Local energies of the spin-½ XXZ chain with a field along z

Each site n ∈ ℤ has a spin Sₙ of length ½ (ħ = 1), and

H = Σₙ [SˣₙSˣₙ₊₁ + SʸₙSʸₙ₊₁ + 2 SᶻₙSᶻₙ₊₁ − 0.5 Sᶻₙ].

Bound the ground-state energy per site, e, by Barta's inequality with Jastrow functions.

Bounds are rounded outwards (lower ones down, upper ones and ⟨H⟩ up), but a fraction's decimal after ≈ is rounded to the nearest. Gaps come from the printed bounds.

Turning S₁, S₃, … by π about z leaves no positive off-diagonal element. The ground state is then nonnegative, so for any ψ > 0, e is an average of the local energy Hψ/ψ per site over configurations, and at least its minimum.

For ψ = 1 the local energy is 0.25 on the repeated pattern ↑, 0.75 on ↓, −1 on ↑↓, −7/12 on ↑↑↓ and −5/12 on ↑↓↓, and a search of all patterns finds nothing lower than −1.

For ψ = Πₙ u^(2 SᶻₙSᶻₙ₊₁), lowering Sᶻₙ and raising Sᶻₙ₊₁ multiplies ψ by u^(−2Sᶻₙ₋₁ + 2Sᶻₙ₊₂) (with the values before the move).

pattern | local energy | at u = 3/5
↑ | 0.25 | 0.2500
↓ | 0.75 | 0.7500
↑↓ | −0.5 − 0.5u² | −0.6800
↑↑↓ | −7/12 | −0.5833
↑↑↓↓ | −0.25u⁻² | −0.6944

Each piece of the local energy depends on at most four consecutive spins, so a configuration is a path through overlapping words, and the lowest is a cycle. The table shows a few, including the lowest from a search of them all, the pattern ↑↑↓↓, so e ≥ −25/36 ≈ −0.6944. In units of 1/900, the pieces that depend on a word's last spin and on none later add up to 225 on ↑↑↑↑, −225 on ↑↑↑↓, −1125 on ↑↑↓↑, −575 on ↑↑↓↓, −225 on ↑↓↑↑, −387 on ↑↓↑↓, −675 on ↑↓↓↑, 675 on ↑↓↓↓, 225 on ↓↑↑↑, −225 on ↓↑↑↓, −837 on ↓↑↓↑, 225 on ↓↑↓↓, −1025 on ↓↓↑↑, −675 on ↓↓↑↓, −675 on ↓↓↓↑, 675 on ↓↓↓↓. With V equal to −100 on ↑↑↑, −500 on ↑↑↓, 0 on ↑↓↑, −550 on ↑↓↓, −100 on ↓↑↑, −212 on ↓↑↓, −500 on ↓↓↑, −550 on ↓↓↓, adding V(word without its first spin) − V(word without its last) brings each to −625 or more.

For ψ = Πₙ u^(2 SᶻₙSᶻₙ₊₁) v^(2 SᶻₙSᶻₙ₊₂) w^(2 SᶻₙSᶻₙ₊₃), lowering Sᶻₙ and raising Sᶻₙ₊₁ multiplies ψ by u^(−2Sᶻₙ₋₁ + 2Sᶻₙ₊₂) v^(−2Sᶻₙ₋₂ + 2Sᶻₙ₋₁ − 2Sᶻₙ₊₂ + 2Sᶻₙ₊₃) w^(−2Sᶻₙ₋₃ + 2Sᶻₙ₋₂ − 2Sᶻₙ₊₃ + 2Sᶻₙ₊₄).

pattern | local energy | at u = 2/5, v = 7/9, w = 9/10
↑ | 0.25 | 0.2500
↓ | 0.75 | 0.7500
↑↓ | −0.5 − 0.5u²v⁻⁴w⁴ | −0.6434
↑↑↓ | −0.25 − (1/3)v²w⁻⁴ | −0.5573
↑↑↓↓ | −0.25u⁻²v⁴ | −0.5718
↑↑↓↑↓↓ | −1/3 − (1/12)(u⁻²v⁴w⁻⁴ + u²w⁻⁴) | −0.6442
↑↑↑↑↓↓↓ | 5/28 − (1/7)u⁻²w² | −0.5446

With words of eight spins, the search finds no cycle below the pattern ↑↑↓↑↓↓, so e ≥ −0.6442.

A matrix-product state of bond dimension 32 gives e ≤ −0.618. Each row below optimizes one factor for every product of z components of its type, but for the conserved total, whose factor affects only ⟨H⟩ and is tuned for that. The factors printed above were simplified, so a row of the same type can do better. A gap is the distance to −0.618 as a fraction of |e| ≈ 0.618.

products | factors | e ≥ | gap | some lowest patterns | ⟨H⟩ in ψ | time without ⟨H⟩
pairs, distance ≤ 1 | 1 | −0.684 | 11% | ↑↓, ↑↑↓↓ | −0.528 | 0.01 s
pairs, distance ≤ 2 | 2 | −0.684 | 11% | ↑↓, ↑↑↓, ↑↑↓↓ | −0.435 | 0.01 s
pairs, distance ≤ 3 | 3 | −0.643 | 4.0% | ↑↓, ↑↑↓↑↓↓, ↑↑↓↓↑↓ | −0.585 | 0.03 s
pairs, distance ≤ 4 | 4 | −0.643 | 4.0% | ↑↓, ↑↑↓↑↓↓, ↑↑↓↓↑↓ | −0.582 | 0.02 s
pairs, distance ≤ 5 | 5 | −0.637 | 3.1% | ↑↓, ↑↑↑↑↓↓↓↓, ↑↑↓↑↓↑↓↓ | −0.591 | 0.06 s
pairs, distance ≤ 6 | 6 | −0.637 | 3.1% | ↑↓, ↑↑↑↑↓↓↓↓, ↑↑↓↑↓↑↓↓ | not computed | 0.2 s
degree ≤ 4, distance ≤ 4 | 14 | −0.643 | 4.0% | ↑↓, ↑↑↑↓, ↑↑↑↓↓↓ | −0.486 | 0.2 s
degree ≤ 4, distance ≤ 5 | 25 | −0.630 | 1.9% | ↑↓, ↑↑↓↓, ↑↑↑↑↓↓↓↓ | 0.249 | 1 s

So local energies and that state give −0.630 ≤ e ≤ −0.618. The lower bound comes from the optimized factors of the row “degree ≤ 4, distance ≤ 5”, by a separate certificate that is not printed. For comparison, locally translation-invariant density matrices on seven spins give e ≥ −0.630 (0.2 s).